Effective mass along ∇x from the ground state's density, in a square lattice with plane group p4

In the infinite continuum, H = −∇² + (∇²√ρ)/√ρ has ground state √ρ, where

ρ = 1 + 0.1 C₁ + 0.5 C₂
C₁ = cos(2x − y) + cos(x + 2y)
C₂ = cos 2x cos 2y

For small k along ∇x the lowest band is φ|k|². Bound φ = m/m*, which is also a mean-field condensate's superfluid fraction at this density.

Bounds are rounded outwards (lower ones down, upper ones up). Percentages come from the printed numbers.

For periodic u, the state √ρ exp(iκ(x + u)) has energy κ²J, where J = ⟨ρ|∇(x + u)|²⟩ is a mean over the cell. The best u is exact to order κ², so φ = min J. Subdivision and a term-by-term estimate prove 0.38 ≤ ρ ≤ 1.7, so φ ≥ 0.38. By Cauchy–Schwarz, any conserved current also gives a lower bound. A uniform one gives φ ≥ 1/⟨1/ρ⟩ ≥ 0.91, and straight streamlines (Leggett) the mean of each line's harmonic mean, φ ≥ 0.92. At fixed x, ρ averages to 1, so no u(x) improves on φ ≤ 1.

Any u has a residual r = ∇·ρ∇(x + u), and correcting it would lower J by exactly ⟨r (−∇·ρ∇)⁻¹ r⟩. Replacing ρ there by its extremes puts the minimum between J − R/0.38 and J − R/1.7, where R = ⟨r (−∇²)⁻¹ r⟩. These 20 waves are needed, with −∇²f = tf:

wave | t | mean square
f₁ = sin(2x − y) | 5 | 1/2
f₂ = sin(x + 2y) | 5 | 1/2
f₃ = sin(2x + 2y) | 8 | 1/2
f₄ = sin(2x − 2y) | 8 | 1/2
f₅ = sin x | 1 | 1/2
f₆ = sin y | 1 | 1/2
f₇ = sin 3x | 9 | 1/2
f₈ = sin 3y | 9 | 1/2
f₉ = sin(3x + y) | 10 | 1/2
f₁₀ = sin(x − 3y) | 10 | 1/2
f₁₁ = sin 4x | 16 | 1/2
f₁₂ = sin 4y | 16 | 1/2
f₁₃ = sin(4x + y) | 17 | 1/2
f₁₄ = sin(x − 4y) | 17 | 1/2
f₁₅ = sin(4x − 2y) | 20 | 1/2
f₁₆ = sin(2x + 4y) | 20 | 1/2
f₁₇ = sin(4x − 3y) | 25 | 1/2
f₁₈ = sin(3x + 4y) | 25 | 1/2
f₁₉ = sin(4x + 4y) | 32 | 1/2
f₂₀ = sin(4x − 4y) | 32 | 1/2

∇x·∇C₁ = −2 f₁ − f₂ and ∇x·∇C₂ = −f₃ − f₄. So u = 0 has r = −0.2 f₁ − 0.1 f₂ − 0.5 f₃ − 0.5 f₄ and R = 0.2²×(1/2)/5 + 0.1²×(1/2)/5 + 0.5²×(1/2)/8 + 0.5²×(1/2)/8 ≈ 0.03625, giving 0.904 ≤ φ ≤ 0.979, which gains nothing from below. Next vary u in f₁, f₂, f₃ and f₄.

−∇·(C₁∇f₁) = (5/2) f₉ + (5/2) f₁₀ + 5 f₁₅
−∇·(C₂∇f₁) = −(1/4) f₆ − (3/4) f₈ + (7/4) f₁₃ + (11/4) f₁₇
−∇·(C₁∇f₂) = (5/2) f₉ − (5/2) f₁₀ + 5 f₁₆
−∇·(C₂∇f₂) = (1/4) f₅ + (3/4) f₇ − (7/4) f₁₄ + (11/4) f₁₈
−∇·(C₁∇f₃) = f₅ + 3 f₈ + 5 f₁₃ + 7 f₁₈
−∇·(C₂∇f₃) = 2 f₁₁ + 2 f₁₂ + 4 f₁₉
−∇·(C₁∇f₄) = −f₆ + 3 f₇ + 5 f₁₄ + 7 f₁₇
−∇·(C₂∇f₄) = 2 f₁₁ − 2 f₁₂ + 4 f₂₀

With coefficients c₁, c₂, c₃ and c₄, J = 1 + 0.2 c₁ + 0.1 c₂ + 0.5 c₃ + 0.5 c₄ + 2.5 c₁² + 2.5 c₂² + 4 c₃² + 4 c₄². Near its minimum, u = −0.04 f₁ − 0.02 f₂ − 0.062 f₃ − 0.062 f₄ has J ≈ 0.96375 and
r = −0.004 f₃ − 0.004 f₄ + 0.0087 f₅ − 0.0112 f₆ + 0.0261 f₇ + 0.0036 f₈ + 0.015 f₉ + 0.005 f₁₀ + 0.124 f₁₁ + 0.066 f₁₃ + 0.0135 f₁₄ + 0.02 f₁₅ + 0.01 f₁₆ + 0.0984 f₁₇ + 0.0709 f₁₈ + 0.124 f₁₉ + 0.124 f₂₀.
Then R ≈ 0.001555 (its largest parts being 31% from f₁₁, 15% from f₁₉ and 15% from f₂₀), so 0.9596 ≤ φ ≤ 0.9629. The best u has the symmetry of ∇x·∇ρ, and all such waves up to a cutoff give:

symmetrized waves in u | J ≤ | φ ≥ | φ ≤ | width/(1 − φ) | time
12 with t ≤ 8 | 0.9637 | 0.9597 | 0.9628 | 8.1% | 13 ms
28 with t ≤ 17 | 0.9630 | 0.9606 | 0.9625 | 5.0% | 1 ms
64 with t ≤ 40 | 0.962001 | 0.961903 | 0.961979 | 0.20% | 1 ms
142 with t ≤ 89 | 0.9619565 | 0.9619524 | 0.9619556 | 0.0084% | 10 ms
316 with t ≤ 200 | 0.96195449 | 0.96195445 | 0.96195448 | 7.9×10⁻⁵% | 13 ms

So 1.03955022 ≤ m*/m ≤ 1.03955027. Second order in ρ − 1 gives 1 − 0.03625, which is provably too high, by about 4.7% of 1 − φ.

Changing the modulation gives:

ρ | second order | certified φ
1 + 0.05 C₁ + 0.25 C₂ | 0.9909 | [0.9908, 0.9909]
1 + 0.5 C₂ | 0.9688 | [0.9676, 0.9677]
1 + 0.1 C₁ | 0.9950 | [0.9949, 0.9950]